How much do the electrons of Au²⁶⁺ repel?

Au²⁶⁺ (iodine-like gold) has 53 electrons and a fixed nucleus, with H = Σᵢ(−½∇ᵢ² − 79/rᵢ) + W (continuum, nonrelativistic, atomic units), where W sums 1/rᵢⱼ over 1378 pairs. Bound ⟨W⟩ and ⟨Σ1/rᵢ⟩ in an exact ground state, of energy E.

Bounds are rounded outwards (lower ones down, upper ones up). The gap and percentages come from the printed numbers.

The Hartree–Fock determinant [Kr] 4d¹⁰ 4f⁷ ⁸S° gives E ≤ −17562. So for any number t, a lower bound L on H + tW gives, in the ground state, t⟨W⟩ ≥ L − E ≥ L + 17562. Smearing the 53 electrons to Gaussians of width s lowers their repulsion, and their difference from a screening charge (charges q shaped like exp(−r²/a²)) has a positive Coulomb energy. Dropping that square gives Onsager's inequality W ≥ Σᵢu(rᵢ) − D, with u(r) = maxₛ[Σq erf(r/√(a² + s²))/r − 1/(√(2π)s)] and D = ΣΣqq′/√(π(a² + a′²)). That leaves independent electrons, whose lowest levels we add up. At t = 0, (q, a) = (1.7, 0.018), (5.5, 0.052), (16, 0.13), (29.8, 0.36) gives D ≤ 5273.30 (the unrounded sum of self-energies near 64.1, 232, 786, 984 and cross terms near 192, 234, 159, 709, 508, 1406). At a few radii, with one term for each Gaussian and the smeared electron's self-energy last, adding the terms as rounded:

r | best s | u(r) | screened charge 79 − ru
0.01 | 0.013 | 81 + 114 + 138 + 93 − 31 = 395 | 75.1
0.02 | 0.015 | 66 + 110 + 137 + 93 − 27 = 379 | 71.4
0.05 | 0.024 | 33.4 + 86.1 + 130.3 + 92.6 − 16.6 = 325.8 | 62.7
0.1 | 0.038 | 17.0 + 53.5 + 112.6 + 90.6 − 10.5 = 263.2 | 52.7
0.2 | 0.065 | 8.5 + 27.5 + 75.9 + 83.5 − 6.1 = 189.3 | 41.1
0.5 | 0.15 | 3.40 + 11.00 + 31.99 + 55.44 − 2.66 = 99.17 | 29.4
1 | 0.38 | 1.70 + 5.50 + 15.99 + 29.59 − 1.05 = 51.73 | 27.3

Lower bounds on the filled levels of −½∇² − 79/r + u are 1s² −2740.79, 2s² −487.83, 2p⁶ −471.79, 3s² −139.57, 3p⁶ −131.74, 3d¹⁰ −116.74, 4s² −52.29, 4p⁶ −48.79, 4d¹⁰ −42.27, 4f⁷ −33.61, so E ≥ −12580.25 − 5273.30 ≥ −17854. That gap, 292 or 1.7% of the upper bound's size, gets divided by t, so t can't be small, while a large t distorts the atom.

The ground state's kinetic energy is |E| (virial theorem), so rescaling it gives the sharper 2|E| − t⟨W⟩ ≤ 2√(|E||L|). As |E| − √(|E||L|) grows with |E| here, 17562 may stand for |E|. The table shows both versions.

t | L | ⟨W⟩, plain | ⟨W⟩, rescaled
−1 | −23599 | ≤ 6037 | ≤ 5592
−0.95 | −23272 | ≤ 6011 | ≤ 5589
−0.7 | −21696 | ≤ 5906 | ≤ 5594
−0.5 | −20511 | ≤ 5898 | ≤ 5670
−0.3 | −19395 | ≤ 6110 | ≤ 5959
−0.2 | −18863 | ≤ 6505 | ≤ 6389
−0.1 | −18349 | ≤ 7870 | ≤ 7784
0.1 | −17378 | ≥ 1840 | ≥ 1844
0.2 | −16921 | ≥ 3205 | ≥ 3234
0.3 | −16489 | ≥ 3576 | ≥ 3633
0.5 | −15704 | ≥ 3716 | ≥ 3819
0.7 | −15009 | ≥ 3647 | ≥ 3790
1 | −14186 | ≥ 3376 | ≥ 3556

At t = −0.95, with u and D multiplied by 0.05, (q, a) = (1.8, 0.018), (6.5, 0.052), (15.9, 0.12), (28.7, 0.24) gives 0.05D ≤ 351.09 (the unrounded sum of self-energies near 3.59, 16.2, 42.0, 68.5 and cross terms near 12.0, 13.3, 12.1, 44.6, 42.9, 95.9) and, per electron, the lower bounds 1s² −3097.76, 2s² −762.49, 2p⁶ −761.49, 3s² −334.18, 3p⁶ −333.61, 3d¹⁰ −332.55, 4s² −186.33, 4p⁶ −186.00, 4d¹⁰ −185.42, 4f⁷ −184.66, so H + tW ≥ −22920.44 − 351.09 ≥ −23272. Hence ⟨W⟩ ≤ 2(17562 − √(17562 × 23272))/(−0.95) ≤ 5589.

At t = 0.5, with u and D multiplied by 1.5, (q, a) = (2.2, 0.021), (8.2, 0.068), (19, 0.19), (21.8, 0.64) gives 1.5D ≤ 6063.87 (the unrounded sum of self-energies near 138, 592, 1137, 444 and cross terms near 429, 370, 127, 1307, 470, 1050) and, per electron, the lower bounds 1s² −2620.00, 2s² −400.30, 2p⁶ −378.58, 3s² −82.64, 3p⁶ −73.10, 3d¹⁰ −54.77, 4s² −15.52, 4p⁶ −12.05, 4d¹⁰ −5.94, 5s² −2.36, 5p⁵ −1.64, so H + tW ≥ −9639.32 − 6063.87 ≥ −15704. Hence ⟨W⟩ ≥ 2(17562 − √(17562 × 15704))/0.5 ≥ 3819.

So 3819 ≤ ⟨W⟩ ≤ 5589, around the determinant's 5062. The width is 35% of that value and 6.1 times the energy gap, and rescaling removed 19% of the plain interval. The virial theorem also gives 79⟨Σ1/rᵢ⟩ = ⟨W⟩ + 2|E|, so ⟨Σ1/rᵢ⟩ is between (3819 + 35124)/79 ≥ 492 and (5589 + 35708)/79 ≤ 523. The determinant has 2 × 78.5 + 2 × 18.5 + 6 × 18.5 + 2 × 7.2 + 6 × 7.1 + 10 × 7.1 + 2 × 3.3 + 6 × 3.2 + 10 × 3.0 + 7 × 2.8 ≈ 508, subshell by subshell. The ratio of repulsion to nuclear attraction, ⟨W⟩/(⟨W⟩ + 2|E|), lies between 0.096 and 0.138.